Weighted clusters for the spin-1/2 Heisenberg model on the diamond-decorated simple cubic lattice, J = (1, 1)

Spins 1/2 sit on the infinite simple cubic lattice with every bond replaced by a bonded pair of sites, each joined to both its ends. Its 3D cell has seven sites (A, B1 to B6), and B1(0,1,0) is B1 shifted by (0,1,0) cells. Each cell's 15 bonds form two symmetry classes:
class 1, J₁ = 1: A–B1, A–B1(0,1,0), A–B2, A–B2(0,1,0), A–B3, A–B3(−1,0,0), A–B4, A–B4(−1,0,0), A–B5, A–B5(0,0,1), A–B6, A–B6(0,0,1) (making a connected net)
class 2, J₂ = 1: B1–B2, B3–B4, B5–B6 (making dimers)
H = Σ J Sᵢ·Sⱼ counts each bond once, with ħ = 1. Bound the ground-state energy per site, e.

Bounds are rounded outwards (lower ones down, upper ones up), and a tiny safety margin can shift even round values. Gaps and percentages come from the printed numbers.

Let c₁, c₂ be the means of ⟨S·S⟩ over each class. Then e = (12/7)c₁ + (3/7)c₂. Adding angular momenta shows 12c₁ ≥ −7/2 on a twelve-arm star and 2c₁ + c₂ ≥ −3/4 on a triangle (A, B1, B2). Multiplying by 1/14 and 3/7 and summing gives e ≥ −0.5715.

Any state bounds e from above. These repeat a unit along the given cell vectors, perhaps with commuting or disjoint gates on top, so that interval arithmetic can evaluate them on the infinite lattice.
optimized unit | repeated by | e ≤
seven unentangled spins | (1,0,0) (0,1,0) (0,0,1) | −0.3214
seven spins with 15 commuting gates exp(−iθSᶻSᶻ), one a bond, in local axes | (1,0,0) (0,1,0) (0,0,1) | −0.3870
one 14-site cluster | (1,0,0) (0,1,1) (0,1,−1) | −0.3614
one 14-site cluster joined by two 4-site gates | (1,0,0) (0,1,1) (0,1,−1) | −0.3821

For Anderson's cluster bound, spread one cell's total couplings, 12 for c₁ and 3 for c₂, over the matching terms in a cluster, to make an operator W. Averaged over its symmetry copies, ⟨W⟩ = 7e in the ground state, so e ≥ λ/7 for its lowest eigenvalue λ. The weights can be tuned, and other terms added with weights that cancel over equivalent places, since neither changes that average. These are six of 44 clusters tried with tuned weights, each the best trade-off of bound and simplicity in its size range, except V, picked as a weaker contrast:
I, a triangle with two of its eleven neighbours: A, B1, B2, B1(0,1,0), B2(0,1,0)
II, B1 with its three neighbours and four further sites: B1, A(0,−1,0), B2, A, B3(0,−1,0), B6(0,−1,0), B3(−1,−1,0), B6(0,−1,1)
III, a triangle with eight of its eleven neighbours: A, B1, B2, B3, B4, B5, B6, B3(−1,0,0), B4(−1,0,0), B5(0,0,1), B6(0,0,1)
IV, A with its twelve neighbours: A, B1, B2, B3, B4, B5, B6, B1(0,1,0), B2(0,1,0), B3(−1,0,0), B4(−1,0,0), B5(0,0,1), B6(0,0,1)
V, a triangle with three of its eleven neighbours and seven further sites: A, B1, B2, A(0,−1,0), B1(0,1,0), B2(0,1,0), A(0,1,0), B1(0,−1,0), B2(0,−1,0), A(0,−2,0), B1(0,2,0), B2(0,2,0), A(0,2,0)
VI, a triangle with its eleven neighbours and two further sites: A, B1, B2, A(0,−1,0), B1(0,1,0), B2(0,1,0), B1(0,−1,0), B2(0,−1,0), B3, B4, B5, B6, B3(−1,0,0), B4(−1,0,0), B5(0,0,1), B6(0,0,1)

The table has certified lower bounds on e, with the number of free weights in brackets. The gap is from a row's best bound to the best trial state's energy, relative to that energy's magnitude, 0.3870.
cluster | sites | bonds by class | equal weights | tuned weights | added pair terms | added four-site terms | gap | seconds
I | 5 | 4+2 | −0.5358 | none free | none free | none free | 38% | <0.1
II | 8 | 8+1 | −0.6429 | −0.5329 (4) | −0.5198 (5) | −0.5198 (9) | 34% | 0.3
III | 11 | 10+5 | −0.4072 | −0.4072 (2) | −0.4072 (4) | −0.4072 (44) | 5.2% | 0.5
IV | 13 | 12+6 | −0.3929 | none free | none free | none free | 1.5% | 0.2
V | 13 | 16+4 | −0.5766 | −0.5358 (4) | −0.5358 (11) | not run | 38% | 0.4
VI | 16 | 16+7 | −0.4745 | −0.3929 (7) | −0.3929 (16) | not run | 1.5% | 9
The 11 sites of III beat the 13 of V by 0.1286.

Number the sites of IV from 1 to 13. Equal weights put 1 for c₁ on 1–2, 1–3, 1–4, 1–5, 1–6, 1–7, 1–8, 1–9, 1–10, 1–11, 1–12, 1–13; 0.5 for c₂ on 2–3, 4–5, 6–7, 8–9, 10–11, 12–13. For total Sᶻ = 7/2, 9/2, 11/2, 13/2, W's lowest levels are −2.7500, −2.7500, −2.7500, 3.7500, and no other sector goes below the least of them. Interval Cholesky factorization proves W ≥ −2.7501, so e ≥ −0.3929.

So −0.3929 ≤ e ≤ −0.3870, which is 0.0656 to 0.0715 below the unentangled state's −0.3214. Diagonalizing 14 sites with periods (1,1,0) (1,0,1) (0,1,1) gives an uncertified −0.3929.
uncertified mean | optimum of cluster IV | best trial state | difference × coefficient in e
c₁ | −0.1655 | −0.2883 | −0.2105
c₂ | −0.2545 | 0.2500 | 0.2162
The last column adds up to 0.0057, which differs from cluster IV's gap of 0.0059 owing to rounding.

Reusing cluster IV, without added terms, at other values of J₂ gives these bounds, beside its uncertified means:
J₂ | e ≥ | c₁ | c₂
0.25 | −0.4733 | −0.29 | 0.25
0.5 | −0.4465 | −0.29 | 0.25
0.75 | −0.4197 | −0.29 | 0.25
1.25 | −0.4554 | −0.08 | −0.58
1.5 | −0.5179 | −0.08 | −0.58
2 | −0.6429 | −0.07 | −0.61
Used as a trial state at another J₂, the original ground state has energy e + ((3/7)c₂)(J₂ − 1), which can't be below that row's bound. Since e ≤ −0.3870, J₂ = 2 gives c₂ ≥ (−0.6429 + 0.3870)/(3/7) ≥ −0.598.